Building the Kantorovich potential of six electrons on 8 sites of a diamond lattice

A finite lattice model has six electrons, at most two per site. With coordinates in units of 1/√3, the sites are A (0,2,0), B (1,3,1), C (0,0,2), D (2,2,2), E (1,1,3), F (2,0,4), G (0,2,4), H (3,1,5). The Coulomb pair energy 60/r is rounded to w = 60, 37, 31, 26, 24, 21, 18 at squared distances r² = 1, 8/3, 11/3, 16/3, 19/3, 8, 35/3. A pair on one site has w = 180. The mean occupations are ρ = A 0.5, B 1.5, C 0.5, D 0.8, E 1.4, F 0.5, G 0.5, H 0.3. A plan is a mixture of configurations (lists of occupied sites) with these means, and V is the least mean repulsion of any plan. No quantum state with these occupations has less.

The pair energies are
    A   B   C   D   E   F   G   H
A 180  60  37  37  31  21  26  18
B     180  31  60  37  24  31  21
C         180  37  60  37  37  24
D             180  60  37  37  31
E                 180  60  60  37
F                     180  37  60
G                         180  31
H                             180

Given any potential u on the sites, call a configuration's repulsion minus its sum of u its net energy. If c is the lowest of the 784 net energies, averaging gives V ≥ c + Σ u_i ρ_i. Start from the Hartree potential Σ_j w_ij ρ_j, rounded: u = A 300, B 449, C 313, D 401, E 472, F 305, G 309, H 229. The lowest is ABDEFG, with c = 618 − 300 − 449 − 401 − 472 − 305 − 309 = −1618, so V ≥ −1618 + 2337.3 = 719.3.

If every lowest configuration has at most k electrons in a set S, but ρ(S) > k, raising u on S by δ gains δ(ρ(S) − k), until a fuller configuration ties. Each step scans many sets for an S with a large gain. It lists the configurations that are lowest, then one that ties with them soonest and its present net energy.
1. S = EH has ρ = 1.7 but gets 1 from ABDEFG. ABDEEF has 2 there, at 795 − 300 − 449 − 401 − 472 − 472 − 305 = −1604, so δ = 14. Now u = (300, 449, 313, 401, 486, 305, 309, 243), c = −1632, V ≥ 729.1.
2. S = ABCEFGH has ρ = 5.2 but gets 5 from ABDEEF, ABDEFG. ABBEEF has 6 there, at 879 − 300 − 449 − 449 − 486 − 486 − 305 = −1596, so δ = 36. Now u = (336, 485, 349, 401, 522, 341, 345, 279), c = −1812, V ≥ 736.3.
3. S = CDEG has ρ = 3.2 but gets at most 3 from ABBEEF, ABDEEF, ABDEFG, BBCEEH. ABDEEG has 4 there, at 807 − 336 − 485 − 401 − 522 − 522 − 345 = −1804, so δ = 8. Now u = (336, 485, 357, 409, 530, 341, 353, 279), c = −1836, V ≥ 737.9.
4. S = BD has ρ = 2.3 but gets 2 from ABDEEF, ABDEEG, ABDEFG, BBCEEH. BBCDEF has 3 there, at 775 − 485 − 485 − 357 − 409 − 530 − 341 = −1832, so δ = 4. Now u = (336, 489, 357, 413, 530, 341, 353, 279), c = −1844, V ≥ 739.1.
5. S = DH has ρ = 1.1 but gets 1 from ABDEEF, ABDEEG, ABDEFG, BBCDEF, BBCEEH. ABDEEH has 2 there, at 737 − 336 − 489 − 413 − 530 − 530 − 279 = −1840, so δ = 4. Now u = (336, 489, 357, 417, 530, 341, 353, 283), c = −1848, V ≥ 739.5.
6. S = BDGH has ρ = 3.1 but gets at most 3 from ABDEEF, ABDEEG, ABDEEH, ABDEFG, BBCDEF, BBCEEH. BBCDEG has 4 there, at 789 − 489 − 489 − 357 − 417 − 530 − 353 = −1846, so δ = 2. Now u = (336, 491, 357, 419, 530, 341, 355, 285), c = −1854, V ≥ 739.7.

The lowest configurations can now be mixed into ρ, and such a plan attains the bound:
probability | configuration | repulsion | sum of u
0.3 | ABDEFG | 618 | 2472
0.2 | BBCDEF | 775 | 2629
0.2 | BBCEEH | 830 | 2684
0.1 | ABDEEG | 807 | 2661
0.1 | ABDEEH | 737 | 2591
0.1 | BBCDEG | 789 | 2643
Hence V = 0.3·618 + 0.2·775 + 0.2·830 + 0.1·807 + 0.1·737 + 0.1·789 = 739.7, which is 429.33 below the mean field, ½Σ_ij w_ij ρ_i ρ_j = 1169.03. Relative to that 429.33, the gap was 4.8% initially, 2.5% after step 1, 0.42% after step 3 and 0.047% after step 5.

Since c doesn't depend on ρ, the same u is a tangent bound for every other density:
charge moved | tangent bound | exact | an optimal plan
0.1 from C to E | 739.7 + 0.1·173 = 757 | 757.2 | 0.2 ABDEEG + 0.2 ABDEFG + 0.2 BBCDEF + 0.2 BBCEEH + 0.1 ABDEEH + 0.1 BBDEFG
0.3 from B to E | 739.7 + 0.3·39 = 751.4 | 753.6 | 0.3 BCDEFG + 0.2 ABDEEF + 0.2 ABDEEG + 0.2 BBCEEH + 0.1 ABDEEH
0.4 from F to A | 739.7 − 0.4·5 = 737.7 | 749.1 | 0.4 ABCDEG + 0.2 ABBDEE + 0.2 ABBEEH + 0.1 ABDEFG + 0.1 BBCDEH
0.5 from F to E | 739.7 + 0.5·189 = 834.2 | 834.8 | 0.4 ABDEEG + 0.2 BBCDEE + 0.2 BBCEEH + 0.1 ABDEEH + 0.1 BBCDEG